Closed-form bounds for a 2×8 ladder in the Hubbard model

The 16 sites have one orbital each, and the 22 bonds are 1–2–…–8, 9–10–…–16, 1–9, 2–10, 3–11, 4–12, 5–13, 6–14, 7–15 and 8–16. The Hamiltonian is H = −t Σ hᵢⱼ + U Σ nᵢ↑nᵢ↓, where hᵢⱼ = Σσ (c†ᵢσ cⱼσ + h.c.) hops along a bond. Here t = 1 and U = 2.4, so energies are in units of t.

We bracket E₀, the lowest energy of this finite lattice model with 16 electrons, from the bond graph and its spectrum. Working figures are rounded, while bounds come from interval arithmetic.

Bounds are rounded outwards (lower ones down, upper ones up), and working figures to the nearest. Gaps and percentages come from the printed bounds.

The graph is bipartite, with the eight sites 1, 3, 5, 7, 10, 12, 14 and 16 on one sublattice and eight on the other, so by Lieb's theorem the ground state has spin 0. Its adjacency matrix A has two zero eigenvalues, and the others are ±x, where y = x² solves y⁷ − 22y⁶ + 177y⁵ − 646y⁴ + 1102y³ − 864y² + 297y − 36 = 0. So x = 2.87939, 2.53209, 2, 1.34730, 0.87939, 0.65270 and 0.53209. Dropping the repulsion gives E₀ ≥ −2Σx ≥ −21.646.

At half filling the repulsion equals 1.2Σ(nᵢ − 1)². Give each site all of its repulsion and half of each hop. Its d neighbours act as one orbital with hopping √d/2, so that star's lowest energy is 0.6 − √(0.36 + d). With four of degree 2 and 12 of degree 3, E₀ ≥ −4×0.9363 − 12×1.2331 = −18.5424.

Langer and Mattis's bound splits H − 9.6 by spin, into two copies of Tσ + 0.6Σsᵢ(nᵢσ − ½), where Tσ is one spin's hopping and sᵢ = 2nᵢ,−σ − 1 = ±1 is conserved. With s the diagonal matrix of those signs, each is at least −½tr√(A² + 0.36 − 0.6(As + sA)). Changing sign on one sublattice reverses only the last term, so by concavity it can be dropped:
E₀ ≥ 9.6 − tr√(A² + 0.36) ≈ 9.6 − 2(2.9412 + 2.6022 + 2.0881 + 1.4749 + 1.0646 + 0.8866 + 0.8019) − 2×0.6 = −15.3190, and the certified bound is E₀ ≥ −15.319.

Counting closed walks avoids the eigenvalues. From tr A² = 44, Jensen's inequality gives E₀ ≥ 9.6 − 16√(11/4 + 0.36) ≥ −18.617. The graph has 22 bonds, 40 two-bond paths, 74 three-bond paths, 12 three-armed stars, seven 4-cycles, 24 tailed 4-cycles and six 6-cycles, so tr A⁴ = 2×22 + 4×40 + 8×7 = 260 and tr A⁶ = 2×22 + 12×40 + 6×74 + 12×12 + 48×7 + 12×24 + 12×6 = 1808. The Gauss rule with these moments of y = x² has nodes at the roots of 139y² − 1093y + 747, 0.7562 and 7.1072, with weights 10.9769 and 5.0231. It can only overestimate √(y + 0.36), whose fourth derivative is negative, so E₀ ≥ −15.724, which recovers 88% of the 3.298 that Jensen lost.

For upper bounds, let the two spins fill the negative levels of −A with opposite staggered potentials ±Δ. At Δ = 0.6, with ω = √(x² + Δ²), each eigenvalue ±x contributes −x²/ω to the hopping energy and Δ/ω to the total staggered moment.

x | eigenvalues | ω | x²/ω | Δ/ω
2.87939 | 2 | 2.9412 | 2.8189 | 0.2040
2.53209 | 2 | 2.6022 | 2.4639 | 0.2306
2.00000 | 2 | 2.0881 | 1.9156 | 0.2873
1.34730 | 2 | 1.4749 | 1.2307 | 0.4068
0.87939 | 2 | 1.0646 | 0.7264 | 0.5636
0.65270 | 2 | 0.8866 | 0.4805 | 0.6767
0.53209 | 2 | 0.8019 | 0.3531 | 0.7482
0.00000 | 2 | 0.6000 | 0.0000 | 1.0000

The hopping energy is −19.9782, and the moment per site is m = 0.51465. Each site's double occupancy is (1 − mᵢ²)/4, and uneven moments only lower the total, so this spin-density wave's repulsion is at most 9.6(1 − m²) ≈ 7.0573, and E₀ ≤ −12.920. A self-consistent unrestricted determinant reaches −12.936, with |n↑ − n↓| = 0.59 (1, 8, 9, 16), 0.54 (2, 7, 10, 15), 0.50 (4, 5, 12, 13) and 0.47 (3, 6, 11, 14) on the sites in brackets.

A product of singlets puts the two-electron ground state on 1–9, 2–10, 3–11, 4–12, 5–13, 6–14, 7–15 and 8–16 (1.2 − √5.44 = −1.1324 each). The other 14 bonds average to zero, so E₀ ≤ −9.059.

With the unrestricted determinant, −15.319 ≤ E₀ ≤ −12.936, a gap of 18% of that state's binding energy from separate sites. The ground state is also a trial state at any other U′, with energy E₀ + (U′ − 2.4)D, where D = Σ⟨nᵢ↑nᵢ↓⟩. Langer and Mattis's bound is −21.646 at U′ = 0 and −9.035 at U′ = 7.5, so (−9.035 + 12.936)/5.1 ≤ D ≤ (−12.936 + 21.646)/2.4. The mean double occupancy D/16 therefore lies between 0.047 and 0.227.